A two-dimensional donor at the focus of a hard half ellipse

Let r₁ and r₂ be the distances from z = −0.5 and z = 0.5 on the axis. An electron is kept to r₁ + r₂ < 5 and z > 0, with ψ = 0 on the boundary and H = −½∇² − 1/r₂, in effective atomic units. Enclose E, the lowest level that is even in y, in the continuum (y, z) plane.

Bounds are rounded outwards (lower ones down, upper ones up), as are the least and greatest ratios before they are added. Gaps come from the printed numbers.

Removing the wall gives E ≥ −2. The disc of radius 0.5 about the nucleus fits inside, so a local-energy bound in it gives E ≤ 3.908. The disc of radius 2.5 contains the cavity, so a local-energy bound in it gives E ≥ −1.997.

With ξ, η = (r₁ ± r₂) and ψ = f(ξ)g(η), 2r₁r₂(H − ε)ψ/ψ = α(ξ) + β(η), where
  αf = (1 − ξ²)f″ − ξf′ − (½εξ² + ξ)f,
  βg = (η² − 1)g″ + ηg′ + (½εη² − η)g.
For positive f and g that vanish at the wall, min α + min β ≥ 0 proves E ≥ ε, and max α + max β ≤ 0 proves E ≤ ε, since (H − ε)ψ/ψ then has one sign (Barta). Put ξ = 1 + 4t in f and η = 1 − t in g, with derivatives in t from now on. When a quotient's numerator and denominator are expanded in t^j(1 − t)^(n − j), it is a weighted mean of the ratios of their coefficients.

At ε = −1.3:
  αf = −(½t + t²)f″ − (0.25 + t)f′ − (0.35 − 1.2t − 10.4t²)f, and a finite α needs f″(1) = −(5/6)f′(1),
  f = (1 − t)(50 − 101t + 111t² − 70t³ + 26t⁴ − 4t⁵) = 50 − 151t + 212t² − 181t³ + 96t⁴ − 30t⁵ + 4t⁶,
  α = (20.25 − 33.9t + 61.45t² − 234.2t³ + 521.3t⁴ − 551.4t⁵ + 265.6t⁶ − 41.6t⁷)/(50 − 101t + 111t² − 70t³ + 26t⁴ − 4t⁵),
  with ratios 20.25/50 ≈ 0.4050, 107.85/249 ≈ 0.4331, 283.3/555 ≈ 0.5105, 273.3/720 ≈ 0.3796, 229.75/586 ≈ 0.3921, 138.55/299 ≈ 0.4634, 35.5/89 ≈ 0.3989, 7.5/12 ≈ 0.6250.
  βg = −(2t − t²)g″ − (1 − t)g′ − (1.65 − 2.3t + 0.65t²)g, and a finite β needs g″(1) = 0,
  g = (1 − t)(7 − 2t + t²) = 7 − 9t + 3t² − t³,
  β = (−2.55 + 1.4t − 1.8t² + 3.6t³ − 0.65t⁴)/(7 − 2t + t²),
  with ratios −2.55/7 ≈ −0.3643, −8.8/26 ≈ −0.3385, −12.9/37 ≈ −0.3486, −6/24 ≈ −0.2500, 0/6 ≈ 0.0000.
Since 0.379 − 0.365 > 0, E ≥ −1.3.

At ε = −1:
  αf = −(½t + t²)f″ − (0.25 + t)f′ − (0.5 − 8t²)f,
  f = (1 − t)(39 − 64t + 58t² − 27t³ + 6t⁴) = 39 − 103t + 122t² − 85t³ + 33t⁴ − 6t⁵,
  α = (6.25 − 22.25t + 59.5t² − 188t³ + 311t⁴ − 216t⁵ + 48t⁶)/(39 − 64t + 58t² − 27t³ + 6t⁴),
  with ratios 6.25/39 ≈ 0.1603, 15.25/170 ≈ 0.0897, 42/323 ≈ 0.1300, −47.5/345 ≈ −0.1377, −24.75/218 ≈ −0.1135, 6.25/77 ≈ 0.0812, −1.5/12 ≈ −0.1250.
  βg = −(2t − t²)g″ − (1 − t)g′ − (1.5 − 2t + ½t²)g,
  g = (1 − t)(6 − 2t + t²) = 6 − 8t + 3t² − t³,
  β = (−1 − 3t + ½t² + 3t³ − ½t⁴)/(6 − 2t + t²),
  with ratios −1/6 ≈ −0.1667, −7/22 ≈ −0.3182, −14.5/31 ≈ −0.4677, −9/20 ≈ −0.4500, −1/5 ≈ −0.2000.
Since 0.161 − 0.166 < 0, E ≤ −1.

Polynomials fitted to flatten α and β do better, and are checked exactly. Numerical solutions guide the fits and each ε. The ranges are taken at ε ≈ E, and gaps are relative to the free level's binding 2. Degrees 2, 3 and 4 gave no enclosure.
degree | range of α | range of β | lower | upper | relative gap | seconds
6 | 0.0044 | 0.0021 | −1.182 | −1.167 | 0.0075 | 0.2
8 | 0.0016 | 7.3e-5 | −1.1753 | −1.1720 | 0.0017 | 0.1
11 | 3.6e-5 | 4.3e-7 | −1.173725 | −1.173654 | 3.6e-5 | 0.2
15 | 2.0e-7 | 4.4e-10 | −1.17369037 | −1.17368998 | 2.0e-7 | 0.3
α and β approach the separation constants 0.3010 and −0.3010 (uncertified).

Varying the wall's ξ:
wall's ξ | lower | upper
3.8 | −1.0436 | −1.0435
5 | −1.1737 | −1.1736
6.6 | −1.2024 | −1.2023
8.2 | −1.2059 | −1.2057